Single positivity conditions for spinless fermions on a graph of seven sites and eight bonds

The c are fermion operators, and n = c†c. There are N particles. Enclose the lowest eigenvalue E₀ of
  H = 8n₁n₂ + 4n₂n₃ + 4n₂n₄ + 8n₃n₄ + 8n₄n₅ + 4n₅n₆ + 4n₅n₇ + 4n₆n₇ − (c†₁c₂ + c†₂c₃ − c†₂c₄ − c†₃c₄ + c†₄c₅ + c†₅c₆ + c†₅c₇ + c†₆c₇ + h.c.); N = 2

Bounds are rounded outwards (lower ones down, upper ones up). Percentages come from the rounded numbers as printed.

H is unchanged by complex conjugation and the site permutation (6 7). Average the ground state over the group that these generate, and write ≃ between operators that then have equal means. Then H ≃ −2c†₁c₂ − 2c†₂c₃ + 2c†₂c₄ + 2c†₃c₄ − 2c†₄c₅ − 4c†₅c₆ − 2c†₆c₇ + 8n₁n₂ + 4n₂n₃ + 4n₂n₄ + 8n₃n₄ + 8n₄n₅ + 8n₅n₆ + 4n₆n₇. The aim is to write this as a constant plus positive multiples of operators P with ⟨P⟩ ≥ 0. Below, |A|² is A†A. The standard conditions D, Q and G are A†A for A made of cc, c†c† and c†c, while T1 and T2 are A†A + AA† for ccc and c†cc.

With inequalities on single sites and bonds, the operators are
  P₁ = 2 − Σn ≃ 2 − n₁ − n₂ − n₃ − n₄ − n₅ − 2n₆ (mean 0)
  P₂ = n₁n₂ (D)
  P₃ = |2n₁(1 − n₂) − c†₁c₂|² = 4n₁ + n₂ − 5n₁n₂ − (2c†₁c₂ + h.c.) ≃ 4n₁ + n₂ − 4c†₁c₂ − 5n₁n₂
  P₄ = |3n₁(1 − n₂) − c†₁c₂|² = 9n₁ + n₂ − 10n₁n₂ − (3c†₁c₂ + h.c.) ≃ 9n₁ + n₂ − 6c†₁c₂ − 10n₁n₂
  P₅ = n₂n₃ (D)
  P₆ = |n₂(1 − n₃) − c†₂c₃|² = n₂ + n₃ − 2n₂n₃ − (c†₂c₃ + h.c.) ≃ n₂ + n₃ − 2c†₂c₃ − 2n₂n₃
  P₇ = n₂n₄ (D)
  P₈ = |n₂(1 − n₄) + c†₂c₄|² = n₂ + n₄ − 2n₂n₄ + (c†₂c₄ + h.c.) ≃ n₂ + n₄ + 2c†₂c₄ − 2n₂n₄
  P₉ = |2n₂(1 − n₄) + c†₂c₄|² = 4n₂ + n₄ − 5n₂n₄ + (2c†₂c₄ + h.c.) ≃ 4n₂ + n₄ + 4c†₂c₄ − 5n₂n₄
  P₁₀ = n₃n₄ (D)
  P₁₁ = |n₃(1 − n₄) + c†₃c₄|² = n₃ + n₄ − 2n₃n₄ + (c†₃c₄ + h.c.) ≃ n₃ + n₄ + 2c†₃c₄ − 2n₃n₄
  P₁₂ = |2n₃(1 − n₄) + c†₃c₄|² = 4n₃ + n₄ − 5n₃n₄ + (2c†₃c₄ + h.c.) ≃ 4n₃ + n₄ + 4c†₃c₄ − 5n₃n₄
  P₁₃ = n₄n₅ (D)
  P₁₄ = |n₄(1 − n₅) − c†₄c₅|² = n₄ + n₅ − 2n₄n₅ − (c†₄c₅ + h.c.) ≃ n₄ + n₅ − 2c†₄c₅ − 2n₄n₅
  P₁₅ = |n₄(1 − n₅) − 2c†₄c₅|² = n₄ + 4n₅ − 5n₄n₅ − (2c†₄c₅ + h.c.) ≃ n₄ + 4n₅ − 4c†₄c₅ − 5n₄n₅
  P₁₆ = n₅n₆ (D)
  P₁₇ = |n₅(1 − n₆) − c†₅c₆|² = n₅ + n₆ − 2n₅n₆ − (c†₅c₆ + h.c.) ≃ n₅ + n₆ − 2c†₅c₆ − 2n₅n₆
  P₁₈ = |n₅(1 − n₆) − 2c†₅c₆|² = n₅ + 4n₆ − 5n₅n₆ − (2c†₅c₆ + h.c.) ≃ n₅ + 4n₆ − 4c†₅c₆ − 5n₅n₆
  P₁₉ = n₆n₇ (D)
  P₂₀ = |n₆(1 − n₇) − c†₆c₇|² = n₆ + n₇ − 2n₆n₇ − (c†₆c₇ + h.c.) ≃ 2n₆ − 2c†₆c₇ − 2n₆n₇
Then 74H ≃ 190P₁ + 812P₂ + 16P₃ + 14P₄ + 444P₅ + 74P₆ + 450P₇ + 62P₈ + 6P₉ + 761P₁₀ + 32P₁₁ + 21P₁₂ + 745P₁₃ + 64P₁₄ + 5P₁₅ + 930P₁₆ + 64P₁₇ + 42P₁₈ + 444P₁₉ + 74P₂₀ − 380, so E₀ ≥ −190/37 ≥ −5.1352.

Allowing triangles too, the new operators are
  P₂₁ = |c†₂ + c†₃ − c†₄|² = 3 − n₂ − n₃ − n₄ − (c†₂c₃ − c†₂c₄ − c†₃c₄ + h.c.) ≃ 3 − n₂ − n₃ − n₄ − 2c†₂c₃ + 2c†₂c₄ + 2c†₃c₄
  P₂₂ = |c₂ + 2c₃ + 2c₄|² = n₂ + 4n₃ + 4n₄ + (2c†₂c₃ + 2c†₂c₄ + 4c†₃c₄ + h.c.) ≃ n₂ + 4n₃ + 4n₄ + 4c†₂c₃ + 4c†₂c₄ + 8c†₃c₄
  P₂₃ = |2c₅ − c₆ − 2c₇|² = 4n₅ + n₆ + 4n₇ − (2c†₅c₆ + 4c†₅c₇ − 2c†₆c₇ + h.c.) ≃ 4n₅ + 5n₆ − 12c†₅c₆ + 4c†₆c₇
Then 21H ≃ 51P₁ + 228P₂ + 6P₃ + 3P₄ + 136P₅ + 26P₆ + 112P₇ + 14P₈ + 187P₁₀ + 2P₁₁ + 3P₁₂ + 210P₁₃ + 21P₁₄ + 180P₁₆ + 6P₁₇ + 150P₁₉ + 33P₂₀ + P₂₁ + 3P₂₂ + 6P₂₃ − 105, so E₀ ≥ −5.

For an upper bound, take the product (unnormalized; a ket lists its sites' occupations, and its own creation operators stand in the order of those sites):
  2|1000⟩ + 4|0100⟩ + 3|0010⟩ − 2|0001⟩ on sites 1, 2, 3 and 4, with ⟨c†₁c₂⟩ = 8/33, ⟨c†₂c₃⟩ = 4/11, ⟨c†₂c₄⟩ = −8/33, ⟨c†₃c₄⟩ = −2/11, ⟨n₁n₂⟩ = ⟨n₂n₃⟩ = ⟨n₂n₄⟩ = ⟨n₃n₄⟩ = 0, ⟨n₄⟩ = 4/33
  3|100⟩ + 4|010⟩ + 4|001⟩ on sites 5, 6 and 7, with ⟨c†₅c₆⟩ = ⟨c†₅c₇⟩ = 12/41, ⟨c†₆c₇⟩ = 16/41, ⟨n₅⟩ = 9/41, ⟨n₅n₆⟩ = ⟨n₅n₇⟩ = ⟨n₆n₇⟩ = 0
The blocks are created one after another. Between two of them, hopping has mean 0, and densities are independent. This gives −2·(8/33) − 2·(4/11) + 2·(−8/33) + 2·(−2/11) − 4·(12/41) − 2·(16/41) = −5428/1353 from the hopping and 8·(4/33)·(9/41) = 96/451 from the interaction. So ⟨H⟩ = −5140/1353 ≤ −3.7989.

Hence −5 ≤ E₀ ≤ −3.7989, a gap of 30% of the energy that the trial state gains by hopping (4.012). Numerically (uncertified) E₀ ≈ −3.9888, so the lower bound has 84% of the slack.